Density-matrix bounds for HSiC⁻ as C–Si–H bends, (8e, 8o)

The model geometry is linear, with these bond lengths in Å: Si–C 1.69; Si–H 1.52. From there the angle C–Si–H is set to θ = 90°, 105°, 120°, 135°, 150°, 165° and 180°. At each point H is the Coulomb Hamiltonian of 8 electrons in the 8 natural orbitals of a ¹A′ CASSCF/cc-pVDZ solution, with 7 inner orbitals (6 a′, 1 a″) kept full. This finite model is defined by its integrals in double precision, and its lower bounds say nothing about the continuum.

Orbitals at 165° (Cs labels; main atomic weights):
1 (a′): σ(Si–H); H 1s 45%, Si 3s 32%
2 (a′): σ(Si–C); C 2p 57%, Si 3p 18%
3 (a″): π(Si–C); Si 3p 56%, C 2p 43%
4 (a′): in-plane π(Si–C); Si 3p 49%, C 2p 40%
5 (a′): in-plane π*(Si–C); C 2p 54%, Si 3p 27%
6 (a″): π*(Si–C); C 2p 55%, Si 3p 44%
7 (a′): σ*(Si–C, Si–H); C 2p 34%, Si 3s 27%, Si 3p 18%
8 (a′): σ*(Si–C, Si–H); Si 3p 43%, H 1s 21%, non-valence 21%

E(θ) is H's lowest singlet eigenvalue, in millihartree (mEh) from −327.157 hartree. The correlation energy will mean its depth below the restricted Hartree–Fock solution of H that is reached from Φ, the closed-shell determinant of these orbitals with most weight in that state. How do the lower bounds hold up along this path, and do MP2 or coupled cluster fall below them?

Energy bounds are rounded outwards (lower ones down, upper ones up), and MP2, CCSD and CCSD(T) energies towards E. The bounds' gaps, and the percentages that follow, come from the printed numbers.

⟨H⟩ is linear in the one- and two-electron density matrices (the moments), so its minimum under conditions that every state obeys is a lower bound, here certified in interval arithmetic. The minimizing moments are called the optimum. With annihilators a, occupations n = a†a and their total N, ⟨B†B⟩ ≥ 0 for any linear combination B of monomials aa (D), a†a† (Q) or a†a (G). For aaa (T1) or a†aa (T2), the three-electron terms cancel in ⟨B†B + BB†⟩ ≥ 0. The moments are spin-invariant, and obey the sum rules ⟨X(N − 8)⟩ = ⟨XS_z⟩ = 0 for X = 1 or a†a.

Full CI gives the trial state Ψ (¹A′), which is numerically exact, so the gaps below are the lower bounds' own slack.
θ | natural occupations | weight of Φ | correlation energy | E ≤
90° | 1.99 1.95 1.93 1.91 0.09 0.07 0.03 0.02 | 0.89 | 98.4 | −128.843
105° | 1.98 1.96 1.91 1.90 0.10 0.10 0.03 0.02 | 0.88 | 104 | −130.659
120° | 1.98 1.96 1.90 1.88 0.12 0.10 0.04 0.02 | 0.87 | 113 | −133.872
135° | 1.98 1.95 1.89 1.87 0.13 0.11 0.05 0.02 | 0.86 | 123 | −136.423
150° | 1.98 1.95 1.89 1.87 0.14 0.11 0.06 0.01 | 0.85 | 131 | −137.630
165° | 1.98 1.93 1.89 1.88 0.13 0.11 0.08 0.01 | 0.85 | 136 | −137.800
180° | 1.98 1.92 1.89 1.89 0.11 0.11 0.10 0.01 | 0.84 | 138 | −137.715

Lower bounds, with each gap as a share of the correlation energy:
θ | DQ | DQG | DQG+T1 | DQG+T1+T2
90° | −717 (598%) | −151.2 (23%) | −136.93 (8.2%) | −129.892 (1.1%)
105° | −741 (587%) | −151.4 (20%) | −138.80 (7.8%) | −131.872 (1.2%)
120° | −778 (570%) | −152.88 (17%) | −141.97 (7.2%) | −135.217 (1.2%)
135° | −826 (561%) | −153.59 (14%) | −144.39 (6.5%) | −137.870 (1.2%)
150° | −882 (568%) | −153.42 (12%) | −145.52 (6.0%) | −139.199 (1.2%)
165° | −926 (580%) | −152.75 (11%) | −145.75 (5.8%) | −139.521 (1.3%)
180° | −944 (584%) | −152.42 (11%) | −145.74 (5.8%) | −139.529 (1.3%)
mean seconds | 0.1 | 0.3 | 0.6 | 4.2

Next is the DQG optimum, uncertified. An eigenvalue is the least value of a condition's mean square over B with coefficients of norm 1 (– if above −10⁻⁵).
θ | DQG gap | largest difference from Ψ's occupations | T1 eigenvalue | T2 eigenvalue | gap closed by T1
90° | 22.357 | 0.027 | −0.019 | −0.028 | 64%
105° | 20.741 | 0.030 | −0.017 | −0.025 | 61%
120° | 19.008 | 0.034 | −0.017 | −0.023 | 57%
135° | 17.167 | 0.033 | −0.016 | −0.022 | 54%
150° | 15.79 | 0.032 | −0.016 | −0.020 | 50%
165° | 14.95 | 0.026 | −0.015 | −0.018 | 47%
180° | 14.705 | 0.019 | −0.014 | −0.019 | 45%

At 90°, where the DQG gap is largest in mEh, Ψ has the leading weights |22220000⟩ 0.895, |22202000⟩ 0.026, |22111100⟩ 0.016 (digits are occupations of that point's natural orbitals, in order). The DQG optimum violates T1, for example on orbitals 3 [mixed], 4 [π(Si–C)] and 5 [π*(Si–C)]. Take B₁ = a₅↑a₄↑a₃↓ and B₂ = a₅↓a₄↑a₃↑ (braces are anticommutators).
rounded mean of | Ψ | DQG
{B₁†, B₁} = n₃↓n₄↑n₅↑ + (1−n₃↓)(1−n₄↑)(1−n₅↑) = 1 − n₃↓ − n₄↑ − n₅↑ + n₃↓n₄↑ + n₃↓n₅↑ + n₄↑n₅↑ | 0.0041 | 0.0041
{B₂†, B₂} = n₃↑n₄↑n₅↓ + (1−n₃↑)(1−n₄↑)(1−n₅↓) | 0.0107 | 0.0037
{B₁†, B₂} = [n₄↑ + (1−n₄↑)]a†₃↓a†₅↑a₅↓a₃↑ = a†₃↓a†₅↑a₅↓a₃↑ | 0.0025 | 0.0075
In the last column the cross term's size exceeds the Cauchy–Schwarz limit √(0.0041×0.0037) = 0.0039. For B = B₁ − B₂, ⟨B†B + BB†⟩ = 0.0041 + 0.0037 − 2×0.0075 = −0.0072, against 0.0098 in Ψ. Alone, this 2×2 block gains next to nothing.

That optimum also violates T2, for example on orbitals 1 [σ(Si–C, Si–H)], 4 [π(Si–C)] and 7 [σ*(Si–C)]. Take B₁ = a†₄↑a₇↑a₁↑ and B₂ = a†₄↓a₇↓a₁↑.
rounded mean of | Ψ | DQG
{B₁†, B₁} = n₁↑(1−n₄↑)n₇↑ + (1−n₁↑)n₄↑(1−n₇↑) = n₄↑ − n₁↑n₄↑ + n₁↑n₇↑ − n₄↑n₇↑ | 0.0069 | 0.0042
{B₂†, B₂} = n₁↑(1−n₄↓)n₇↓ + (1−n₁↑)n₄↓(1−n₇↓) | 0.0059 | −0.0004
{B₁†, B₂} = −[n₁↑ + (1−n₁↑)]a†₄↓a†₇↑a₇↓a₄↑ = −a†₄↓a†₇↑a₇↓a₄↑ | −0.0011 | −0.0038
The last column's −0.0004 for B₂ is already impossible, and the cross term makes it worse. For B = B₁ + B₂, ⟨B†B + BB†⟩ = 0.0042 − 0.0004 − 2×0.0038 = −0.0038, against 0.0106 in Ψ. Alone, this 2×2 block gains next to nothing.

At 165°, Ψ has the leading weights |22220000⟩ 0.846, |22202000⟩ 0.031, |22111100⟩ 0.025. The DQG optimum violates T1, for example on orbitals 1 [σ(Si–H)], 4 [in-plane π(Si–C)], 5 [in-plane π*(Si–C)] and 6 [π*(Si–C)]. Take B₁ = a₆↑a₅↑a₁↑ and B₂ = a₆↑a₅↑a₄↑.
rounded mean of | Ψ | DQG
{B₁†, B₁} = n₁↑n₅↑n₆↑ + (1−n₁↑)(1−n₅↑)(1−n₆↑) = 1 − n₁↑ − n₅↑ − n₆↑ + n₁↑n₅↑ + n₁↑n₆↑ + n₅↑n₆↑ | 0.0137 | 0.0043
{B₂†, B₂} = n₄↑n₅↑n₆↑ + (1−n₄↑)(1−n₅↑)(1−n₆↑) | 0.0037 | 0.0018
{B₁†, B₂} = [n₅↑n₆↑ − (1−n₅↑)(1−n₆↑)]a†₁↑a₄↑ = −(1 − n₅↑ − n₆↑)a†₁↑a₄↑ | −0.0028 | −0.0061
In the last column the cross term's size exceeds the Cauchy–Schwarz limit √(0.0043×0.0018) = 0.0028. For B = B₁ + B₂, ⟨B†B + BB†⟩ = 0.0043 + 0.0018 − 2×0.0061 = −0.0061, against 0.0118 in Ψ. Alone, this 2×2 block gives E ≥ −152.70, closing 0.3% of the gap.

That optimum also violates T2, for example on orbitals 1 [σ(Si–H)], 3 [π(Si–C)], 4 [in-plane π(Si–C)], 5 [in-plane π*(Si–C)] and 6 [π*(Si–C)]. Take B₁ = a†₅↓a₆↑a₄↑, B₂ = a†₁↓a₄↑a₃↑ and B₃ = a†₄↓a₄↑a₃↑.
rounded mean of | Ψ | DQG
{B₁†, B₁} = n₄↑(1−n₅↓)n₆↑ + (1−n₄↑)n₅↓(1−n₆↑) = n₅↓ − n₄↑n₅↓ + n₄↑n₆↑ − n₅↓n₆↑ | 0.0713 | 0.0852
{B₂†, B₂} = (1−n₁↓)n₃↑n₄↑ + n₁↓(1−n₃↑)(1−n₄↑) | 0.0155 | 0.0070
{B₃†, B₃} = n₃↑n₄↑(1−n₄↓) + (1−n₃↑)(1−n₄↑)n₄↓ | 0.0116 | 0.0063
{B₁†, B₂} = −[n₄↑ + (1−n₄↑)]a†₁↓a†₆↑a₅↓a₃↑ = −a†₁↓a†₆↑a₅↓a₃↑ | −0.0018 | −0.0018
{B₁†, B₃} = −[n₄↑ + (1−n₄↑)]a†₄↓a†₆↑a₅↓a₃↑ = −a†₄↓a†₆↑a₅↓a₃↑ | 0.0178 | 0.0212
{B₂†, B₃} = −[n₃↑n₄↑ − (1−n₃↑)(1−n₄↑)]a†₄↓a₁↓ = (1 − n₃↑ − n₄↑)a†₄↓a₁↓ | −0.0035 | −0.0072
For B = B₁ − 2B₂ − 3B₃, the last column gives ⟨B†B + BB†⟩ = 0.0852 + 4×0.0070 + 9×0.0063 + 4×0.0018 − 6×0.0212 − 12×0.0072 = −0.0365, against 0.0961 in Ψ. Alone, this 3×3 block gives E ≥ −152.70, closing 0.3% of the gap.

At 180°, Ψ has the leading weights |22220000⟩ 0.845, |22022000⟩ 0.024, |22200200⟩ 0.024. The DQG optimum violates T1, for example on orbitals 1 [σ(Si–H)], 2 [σ(Si–C)] and 7, 8 [σ*(Si–C, Si–H)]. Take B₁ = a₈↑a₇↑a₂↑ and B₂ = a₈↑a₇↑a₁↑.
rounded mean of | Ψ | DQG
{B₁†, B₁} = n₂↑n₇↑n₈↑ + (1−n₂↑)(1−n₇↑)(1−n₈↑) = 1 − n₂↑ − n₇↑ − n₈↑ + n₂↑n₇↑ + n₂↑n₈↑ + n₇↑n₈↑ | 0.0061 | 0.0019
{B₂†, B₂} = n₁↑n₇↑n₈↑ + (1−n₁↑)(1−n₇↑)(1−n₈↑) | 0.0023 | 0.0012
{B₁†, B₂} = [n₇↑n₈↑ − (1−n₇↑)(1−n₈↑)]a†₂↑a₁↑ = −(1 − n₇↑ − n₈↑)a†₂↑a₁↑ | 0.0035 | 0.0048
In the last column the cross term's size exceeds the Cauchy–Schwarz limit √(0.0019×0.0012) = 0.0015. For B = B₁ − B₂, ⟨B†B + BB†⟩ = 0.0019 + 0.0012 − 2×0.0048 = −0.0065, against 0.0014 in Ψ. Alone, this 2×2 block, the better of two tried, gives E ≥ −151.64, closing 5.3% of the gap.

MP2, CCSD (iterated from the CISD amplitudes) and CCSD(T) are floating-point values for the same H, on the restricted Hartree–Fock solution that Φ relaxes to.
θ | HOMO–LUMO gap (hartree) | MP2 | CCSD | CCSD(T)
90° | 0.44 | −106.9 | −125.6 | −127.92
105° | 0.41 | −106.4 | −126.7 | −129.65
120° | 0.40 | −110.0 | −129.4 | −132.78
135° | 0.39 | −116.6 | −131.8 | −134.98
150° | 0.40 | −122.9 | −133.2 | −135.6
165° | 0.42 | −125.6 | −133.4 | −135.3
180° | 0.45 | −125.8 | −133.3 | −135.1
All the values shown lie above the upper bounds, and so above E.

One point's lower bound and another's upper bound enclose E(180°) − E(165°), which the trial energies put at 0.085.
conditions | at least | at most | width over that
DQG | −152.42 − (−137.800) = −14.62 | −137.715 − (−152.75) = 15.035 | 34888%
DQG+T1 | −145.74 − (−137.800) = −7.94 | −137.715 − (−145.75) = 8.035 | 18794%
DQG+T1+T2 | −139.529 − (−137.800) = −1.729 | −137.715 − (−139.521) = 1.806 | 4159%
Even the last rung cannot show that 165° is lower than 135°, 150° or 180°.